Partition function of an Ising spin glass on an antiprism over a 7-gon

Spins σ = ±1 on sites a to n have H = −ΣJσσ′ over 28 bonds.
J = 1: ac, an, bc, bd, ce, eg, fg, gi, ij, kl, km, lm
J = −1: ab, am, bn, cd, de, df, ef, fh, gh, hi, hj, ik, jk, jl, ln, mn
Bound ln Z at kT = 2.

Bounds are rounded outwards (lower ones down, upper ones up), and the gaps between them come from the printed numbers.

As a trial state, keep only the tree ac, an, bn, cd, ce, fg, gh, hi, ij, jk, kl, lm, mn. Correlations multiply along it, with t = tanh(1/2) = 0.4621, so the other bonds' J⟨σσ⟩ are: ab via n, t²; am via n, t²; bc via na, −t³; bd via nac, t⁴; de via c, t²; df via canmlkjihg, t¹¹; ef via canmlkjihg, −t¹¹; eg via canmlkjih, t¹⁰; fh via g, t²; gi via h, t²; hj via i, t²; ik via j, t²; jl via k, t²; km via l, t²; ln via m, t². Gibbs–Bogoliubov adds (10t² − t³ + t⁴ + t¹⁰)/T to 14 ln 2 + 13 ln cosh(1/2), so ln Z ≥ 12.306. Retuning the tree's correlations gives 13.539, with jk moving most, to −0.91.

If a random tree contains each bond with probability ρ, then H is the mean of tree models with couplings J/ρ, and convexity bounds ln Z from above. With the three trees
ac, am, an, bd, cd, de, fg, gi, hj, ij, jl, kl, lm
ac, an, bc, cd, ce, fh, gh, hi, ik, jk, kl, km, mn
ab, bc, bd, bn, df, ef, eg, gi, hi, ik, jl, km, ln
equally likely, ln Z ≤ 14 ln 2 + (17/3) ln cosh(3/2) + (22/3) ln cosh(3/4) ≤ 16.446. Over all 1,989,806 spanning trees, ρ is the effective resistance: about 0.43 on ab, an, bc, cd, de, ef, fg, gh, hi, ij, jk, kl, lm, mn; about 0.50 on ac, am, bd, bn, ce, df, eg, fh, gi, hj, ik, jl, km, ln. The unrounded values give 16.134.

Any n sites can hold Σρ ≤ n − 1, and within that limit the best ρ evens out |J|/ρ. The densest part is the whole graph, with Σ|J| = 28 for 13 tree bonds. So ln Z ≤ 14 ln 2 + 13 ln cosh(14/13) ≤ 16.121, whatever the signs.

Splitting Z by the relative signs of some spins merges them into one, which feels the sum of their fields. Each line bounds one branch's ln Z with its own best ρ, after any constant ΣJσσ′/T among the merged spins.
b = c: field e − n; 1/2 + 13 ln 2 + 12 ln cosh(23/24) ≤ 14.340
b = −c: field −2a + 2d − e − n; −1/2 + 13 ln 2 + 12 ln cosh(9/8) ≤ 14.896
b = c = f: field −d + g − h − n; 1/2 + 12 ln 2 + 9 ln cosh(1) + 2 ln cosh(3/4) ≤ 13.239
b = c = −f: field d + 2e − g + h − n; 1/2 + 12 ln 2 + 9 ln cosh(19/18) + 2 ln cosh(1) ≤ 13.976
b = −c = f: field −2a + d − 2e + g − h − n; −1/2 + 12 ln 2 + 10 ln cosh(23/20) + ln cosh(1) ≤ 13.776
b = −c = −f: field −2a + 3d − g + h − n; −1/2 + 12 ln 2 + ln cosh(3/2) + 9 ln cosh(10/9) + ln cosh(1) ≤ 13.795
b = c = f = e: field −2d + 2g − h − n; 1/2 + 11 ln 2 + 8 ln cosh(17/16) + 2 ln cosh(1) ≤ 12.850
b = c = f = −e: field −h − n; 1/2 + 11 ln 2 + 9 ln cosh(17/18) ≤ 11.654
b = c = −f = e: field h − n; 3/2 + 11 ln 2 + 9 ln cosh(17/18) ≤ 12.654
b = c = −f = −e: field 2d − 2g + h − n; −1/2 + 11 ln 2 + 8 ln cosh(17/16) + 2 ln cosh(1) ≤ 11.850
b = −c = f = e: field −2a + 2g − h − n; −3/2 + 11 ln 2 + 9 ln cosh(7/6) ≤ 11.220
b = −c = f = −e: field −2a + 2d − h − n; 1/2 + 11 ln 2 + 8 ln cosh(17/16) + 2 ln cosh(1) ≤ 12.850
b = −c = −f = e: field −2a + 2d + h − n; −1/2 + 11 ln 2 + 8 ln cosh(17/16) + 2 ln cosh(1) ≤ 11.850
b = −c = −f = −e: field −2a + 4d − 2g + h − n; −1/2 + 11 ln 2 + ln cosh(2) + 9 ln cosh(7/6) ≤ 13.545
The table sums Z over these branches and those of further splits, giving each its own retuned tree for the lower bound. The spins are picked greedily for the upper bound, in an untimed search. Gaps are relative to ln Z − 14 ln 2, which by enumeration is 4.264.
spins merged | ln Z ≥ | ln Z ≤ | gap | time
bc | 13.665 | 15.350 | 40% | 0.1 s
bcf | 13.662 | 15.118 | 34% | 0.3 s
bcfe | 13.752 | 14.652 | 21% | 0.4 s
bcfei | 13.833 | 14.625 | 19% | 0.8 s
bcfeil | 13.899 | 14.260 | 8.5% | 1 s
bcfeilm | 13.918 | 14.120 | 4.7% | 2 s
bcfeilmj | 13.933 | 14.058 | 2.9% | 3 s

Of 14 rings of 3 bonds, abc, bcd, def and efg are frustrated; of 14 rings of 4 bonds, acbn, bced, cdfe and efhg are frustrated. Enumeration gives the levels −24 (×2), −20 (×12), −16 (×92), −12 (×478), … and ln Z = 13.968. Bethe's choice ρ = 1 gives 13.067, which the bounds already show to be too low. At other temperatures, without branching, ln Z is bounded as follows.
T | tree ≥ | exact | reweighted ≤
8 | 9.82 | 9.94 | 10.17
4 | 10.35 | 10.69 | 11.51
1 | 24.76 | 24.81 | 28.87
1/2 | 48.69 | 48.70 | 56.70